Local energies for Rydberg atoms with blockade on two squares that share a corner

The bonds ⟨ij⟩ are 1–2, 1–3, 2–4, 3–4, 4–5, 4–6, 5–7, 6–7. Each atom is 0 or 1 (excited, at energy δ), and bonded atoms are never both excited. Each allowed flip has amplitude −g. Enclose the lowest eigenvalue E₀ for
  (a) g = 3 on sites 1, 7 and 2 elsewhere; δ = −4 on site 4, 2 on sites 1, 7 and 0 elsewhere
  (b) g = 3 on sites 1, 7 and 1 elsewhere; δ = 2 on site 4 and 0 elsewhere

Bounds are rounded outwards (lower ones down, upper ones up). Percentages come from the rounded numbers as printed.

(a) No off-diagonal element is positive, so by Perron–Frobenius some ground state is nonnegative and has every symmetry. Up to the site permutations (1 7)(2 5 3 6) and (2 3), the amplitudes (with their weights) are ψ₁ on 0000000 (1), ψ₂ on 1000000 (2), ψ₃ on 0100000 (4), ψ₄ on 0001000 (1), ψ₅ on 1001000 (2), ψ₆ on 1000100 (4), ψ₇ on 1000001 (1), ψ₈ on 0110000 (2), ψ₉ on 0100100 (4), ψ₁₀ on 1001001 (1), ψ₁₁ on 1000110 (2), ψ₁₂ on 0110100 (4), ψ₁₃ on 0110110 (1). The weight w counts the configurations that share an amplitude. H is symmetric for the squared norm Σ wψ², and ⟨H⟩ = Σ wψ(Hψ)/Σ wψ². On the amplitudes, H acts as
  (Hψ)₁ = −6ψ₂ − 8ψ₃ − 2ψ₄
  (Hψ)₂ = −3ψ₁ + 2ψ₂ − 2ψ₅ − 4ψ₆ − 3ψ₇
  (Hψ)₃ = −2ψ₁ − 3ψ₆ − 2ψ₈ − 4ψ₉
  (Hψ)₄ = −2ψ₁ − 4ψ₄ − 6ψ₅
  (Hψ)₅ = −2ψ₂ − 3ψ₄ − 2ψ₅ − 3ψ₁₀
  (Hψ)₆ = −2ψ₂ − 3ψ₃ + 2ψ₆ − 2ψ₁₁
  (Hψ)₇ = −6ψ₂ + 4ψ₇ − 2ψ₁₀
  (Hψ)₈ = −4ψ₃ − 3ψ₁₁ − 4ψ₁₂
  (Hψ)₉ = −4ψ₃ − 4ψ₁₂
  (Hψ)₁₀ = −6ψ₅ − 2ψ₇
  (Hψ)₁₁ = −4ψ₆ − 3ψ₈ + 2ψ₁₁
  (Hψ)₁₂ = −2ψ₈ − 4ψ₉ − 2ψ₁₃
  (Hψ)₁₃ = −8ψ₁₂
The row sums are −16, −10, −11, −12, −10, −5, −4, −11, −8, −8, −5, −8, −8, so E₀ ≥ −16 (Gershgorin).

For any positive ψ, the lowest level is a weighted average of the entry-by-entry ratios Hψ/ψ, as the overlap of ψ with that nonnegative ground state shows. So the least ratio is a lower bound (Barta), while ⟨H⟩ is an upper bound. ψ = (6, 4, 3, 6, 4, 2, 3, 3, 2, 3, 2, 2, 2) gives Hψ = (−60, −35, −32, −60, −43, −17, −18, −26, −20, −30, −13, −18, −16), with ratios of about −10, −8.75, −10.67, −10, −10.75, −8.5, −6, −8.67, −10, −10, −6.5, −9, −8. The least gives E₀ ≥ −43/4 = −10.75, and ⟨H⟩ = (−360 − 280 − 384 − 360 − 344 − 136 − 54 − 156 − 160 − 90 − 52 − 144 − 32)/(36 + 32 + 36 + 36 + 32 + 16 + 9 + 18 + 16 + 9 + 8 + 16 + 4) = −638/67 ≤ −9.5223.

ψ = (16, 9, 8, 19, 13, 4, 6, 6, 5, 9, 3, 4, 4) gives Hψ = (−156, −90, −76, −186, −128, −40, −48, −57, −48, −90, −28, −40, −32), with ratios of about −9.75, −10, −9.5, −9.79, −9.85, −10, −8, −9.5, −9.6, −10, −9.33, −10, −8. The least gives E₀ ≥ −10, and ⟨H⟩ = (−2496 − 1620 − 2432 − 3534 − 3328 − 640 − 288 − 684 − 960 − 810 − 168 − 640 − 128)/(256 + 162 + 256 + 361 + 338 + 64 + 36 + 72 + 100 + 81 + 18 + 64 + 16) = −554/57 ≤ −9.7192.

Hence −10 ≤ E₀ ≤ −9.7192, a gap of 4.9% of the trial energy's depth below the best unsymmetrized configuration (at −4). Numerically (uncertified) E₀ ≈ −9.7335, so the lower bound has 95% of the slack.

(b) Now
  (Hψ)₁ = −6ψ₂ − 4ψ₃ − ψ₄
  (Hψ)₂ = −3ψ₁ − ψ₅ − 2ψ₆ − 3ψ₇
  (Hψ)₃ = −ψ₁ − 3ψ₆ − ψ₈ − 2ψ₉
  (Hψ)₄ = −ψ₁ + 2ψ₄ − 6ψ₅
  (Hψ)₅ = −ψ₂ − 3ψ₄ + 2ψ₅ − 3ψ₁₀
  (Hψ)₆ = −ψ₂ − 3ψ₃ − ψ₁₁
  (Hψ)₇ = −6ψ₂ − ψ₁₀
  (Hψ)₈ = −2ψ₃ − 3ψ₁₁ − 2ψ₁₂
  (Hψ)₉ = −2ψ₃ − 2ψ₁₂
  (Hψ)₁₀ = −6ψ₅ − ψ₇ + 2ψ₁₀
  (Hψ)₁₁ = −2ψ₆ − 3ψ₈
  (Hψ)₁₂ = −ψ₈ − 2ψ₉ − ψ₁₃
  (Hψ)₁₃ = −4ψ₁₂
The row sums are −11, −9, −7, −5, −5, −5, −7, −7, −4, −5, −5, −4, −4, so E₀ ≥ −11.

ψ = (5, 5, 2, 2, 2, 2, 4, 2, 1, 2, 2, 1, 1) gives Hψ = (−40, −33, −15, −13, −13, −13, −32, −12, −6, −12, −10, −5, −4), with ratios −8, −6.6, −7.5, −6.5, −6.5, −6.5, −8, −6, −6, −6, −5, −5, −4. The least gives E₀ ≥ −8, and ⟨H⟩ = (−200 − 330 − 120 − 26 − 52 − 104 − 128 − 48 − 24 − 24 − 40 − 20 − 4)/(25 + 50 + 16 + 4 + 8 + 16 + 16 + 8 + 4 + 4 + 8 + 4 + 1) = −280/41 ≤ −6.8292.

ψ = (20, 18, 7, 7, 7, 6, 16, 5, 3, 7, 4, 2, 2) gives Hψ = (−143, −127, −49, −48, −46, −43, −115, −30, −18, −44, −27, −13, −8), with ratios of about −7.15, −7.06, −7, −6.86, −6.57, −7.17, −7.19, −6, −6, −6.29, −6.75, −6.5, −4. The least gives E₀ ≥ −115/16 = −7.1875, and ⟨H⟩ = (−2860 − 4572 − 1372 − 336 − 644 − 1032 − 1840 − 300 − 216 − 308 − 216 − 104 − 16)/(400 + 648 + 196 + 49 + 98 + 144 + 256 + 50 + 36 + 49 + 32 + 16 + 4) = −6908/989 ≤ −6.9848.

Hence −7.1875 ≤ E₀ ≤ −6.9848, a gap of 2.9% of the trial energy's depth below the best unsymmetrized configuration (at 0). Numerically E₀ ≈ −7.0102, so the lower bound has 87% of the slack.